Cutting a 16-site piece of the square lattice into fragments: lower bounds in the Hubbard model

The sites, with one orbital each, lie on a square grid:

 1   2
 3   4   5   6
 7   8   9  10  11
            12  13  14
                15  16

The 21 nearest-neighbour bonds are 1–2, 3–4–5–6, 7–8–9–10–11, 12–13–14, 15–16, 1–3, 2–4, 3–7, 4–8, 5–9, 6–10, 10–12, 11–13, 13–15 and 14–16. The Hamiltonian is H = −t Σ hᵢⱼ + U Σ nᵢ↑nᵢ↓, where hᵢⱼ = Σσ (c†ᵢσ cⱼσ + h.c.) hops along a bond. Here t = 1 and U = 4, so energies are in units of t.

We bound E₀, the lowest energy of this finite lattice model with 10 electrons, using interacting pieces of at most six sites.

Bounds are rounded outwards (lower ones down, upper ones up, after a tiny safety margin that can shift even round values), unless marked “about”. Gaps and percentages come from the printed numbers.

From above, the best determinant found, which breaks spin symmetry with |n↑ − n↓| up to 0.59, gives −13.181 and a matrix-product state of bond dimension 200 gives E₀ ≤ −15.025, with a hopping energy of −17.4. For a lower bound, put xᵢ = nᵢ − 1 and qᵢ = xᵢ²/2. Since Σxᵢ = −6, the on-site terms equal 4Σqᵢ − 12, and any multiple μ(Σxᵢ + 6) can be subtracted. If H is cut into pieces, E₀ is at least the sum of their lowest eigenvalues, each taken over all electron numbers N and spins S (Anderson's bound).

Start with the bonds. Each term is shared equally among those of the 21 pieces that contain it. Here μ = −3, which leaves a constant of 6. Like pieces share a row.

piece | how many | N, S | energy ≥
−h₁₂ + 2(q₁ + q₂) + (3/2)(x₁ + x₂) | 3 | 1, 1/2 | −1.501
−h₁₃ + 2q₁ + (4/3)q₃ + (3/2)x₁ + x₃ | 4 | 1, 1/2 | −1.421
−h₂₄ + 2q₂ + q₄ + (3/2)x₂ + (3/4)x₄ | 8 | 2, 0 | −1.450
−h₃₄ + (4/3)q₃ + q₄ + x₃ + (3/4)x₄ | 4 | 2, 0 | −1.509
−h₅₉ + (4/3)(q₅ + q₉) + x₅ + x₉ | 2 | 2, 0 | −1.442

So E₀ ≥ 6 − 3×1.501 − 4×1.421 − 8×1.450 − 4×1.509 − 2×1.442 = −24.707. The pieces' ground states disagree: ⟨q₆⟩ is 0.179 in {6, 10} but 0.271 in {5, 6} (the symmetry-averaged trial state has 0.209). Moving a little of a term to the piece where it contributes the higher energy raises the sum.

The next table tunes the shares, then adds a free-electron piece that spans the whole graph (its minimum is −Σ|one-electron levels|), and then lets overlapping pieces trade terms Sᵢ·Sⱼ, xᵢxⱼ and longer hops that cancel in the sum. Each entry has its own tuned μ.

pieces | how many | sites in each | equal | tuned | free piece | trades | gap/hopping energy | seconds
bonds | 21 | 2 | −24.23 | −23.67 | −18.54 | −18.54 | 20% | 2.4
stars (a site and its neighbours) | 16 | 3–5 | −20.86 | −18.41 | −17.49 | −16.70 | 9.6% | 5.4
connected triples | 39 | 3 | −23.79 | −22.33 | −18.22 | −17.49 | 14% | 9.0
squares | 6 | 4 | −18.13 | −17.84 | −17.07 | −16.73 | 9.8% | 1.2
connected sets of four | 65 | 4 | −21.00 | −17.55 | −17.01 | −16.49 | 8.4% | 73
fused squares (joined in pairs where they share a bond) | 5 | 4–6 | −16.90 | −16.47 | −16.25 | −16.05 | 5.9% | 9.4

For the fused squares, the three steps remove 23%, 12% and 11% of the equal shares' gap. Without the free piece, the tuned bonds and connected triples do worse than simply dropping U, which gives about −19.12.

Here is a whole certificate on the fused squares, with the shares from the column “free piece” rounded. Here μ = −1.75, which leaves a constant of −1.5. A piece's slack is its mean in the trial state less its bound.

piece | copies | N, S | energy ≥ | slack
−(h₁₂ + h₁₃) − 0.95h₂₄ − 0.65(h₃₄ + h₃₇) − 0.35(h₄₈ + h₇₈) + 4(q₁ + q₂) + 3.45q₃ + 2.6q₄ + 1.8q₇ + 0.6q₈ + 1.75(x₁ + x₂) + 1.45x₃ + 0.9(x₄ + x₇) + 0.4x₈ | 1 | 4, 0 | −3.279 | 0.122
−0.3(h₃₄ + h₄₅) − 0.35h₃₇ − 0.4h₄₈ − 0.2h₅₉ − 0.65h₇₈ − 0.45h₈₉ + 0.55q₃ + 1.1q₄ + 0.25q₅ + 2.2q₇ + 2.95q₈ + 0.6q₉ + 0.3x₃ + 0.5x₄ + 0.15x₅ + 0.85x₇ + 1.15x₈ + 0.35x₉ | 1 | 4, 0 | −1.805 | 0.136
−0.6h₄₅ − 0.2h₄₈ − 0.95h₅₆ − 0.75h₅₉ − 0.7(h₆,₁₀ + h₉,₁₀) − 0.5h₈₉ + 0.3q₄ + 3.75q₅ + 4q₆ + 0.45q₈ + 3.4q₉ + 1.9q₁₀ + 0.3x₄ + 1.55x₅ + 1.7x₆ + 0.2x₈ + 1.35x₉ + 0.75x₁₀ | 1 | 4, 0 | −2.858 | 0.360
−0.6(h₁₀,₁₁ + h₁₀,₁₂) − 0.55(h₁₁,₁₃ + h₁₂,₁₃) + 2.1q₁₀ + 4(q₁₁ + q₁₂) + 1.95q₁₃ + 0.6x₁₀ + 1.65(x₁₁ + x₁₂) + 0.7x₁₃ | 1 | 2, 0 | −1.224 | 0.231
−0.6(h₁₃,₁₄ + h₁₃,₁₅) − 0.85(h₁₄,₁₆ + h₁₅,₁₆) + 2.05q₁₃ + 4(q₁₄ + q₁₅ + q₁₆) + 0.5x₁₃ + 1.6(x₁₄ + x₁₅) + 1.65x₁₆ | 1 | 3, 1/2 | −1.602 | 0.088
−0.05(h₂₄ + h₃₄ + h₄₈ + h₅₆ + h₅₉ + h₈₉) − 0.1h₄₅ − 0.3(h₆,₁₀ + h₉,₁₀) − 0.4(h₁₀,₁₁ + h₁₀,₁₂ + h₁₃,₁₄ + h₁₃,₁₅) − 0.45(h₁₁,₁₃ + h₁₂,₁₃) − 0.15(h₁₄,₁₆ + h₁₅,₁₆) + 0.05(x₄ + x₅ + x₆ + x₉) + 0.4x₁₀ + 0.1(x₁₁ + x₁₂ + x₁₆) + 0.55x₁₃ + 0.15(x₁₄ + x₁₅) | 1 | free | −4.037 | 0.343

So E₀ ≥ −1.5 − 3.279 − 1.805 − 2.858 − 1.224 − 1.602 − 4.037 = −16.305. The slacks add up to 1.280, which is this certificate's gap, and 28% of that lies in the piece on {4, 5, 6, 8, 9, 10}. The best entry in the table of all the cuts gives −16.05 ≤ E₀ ≤ −15.025.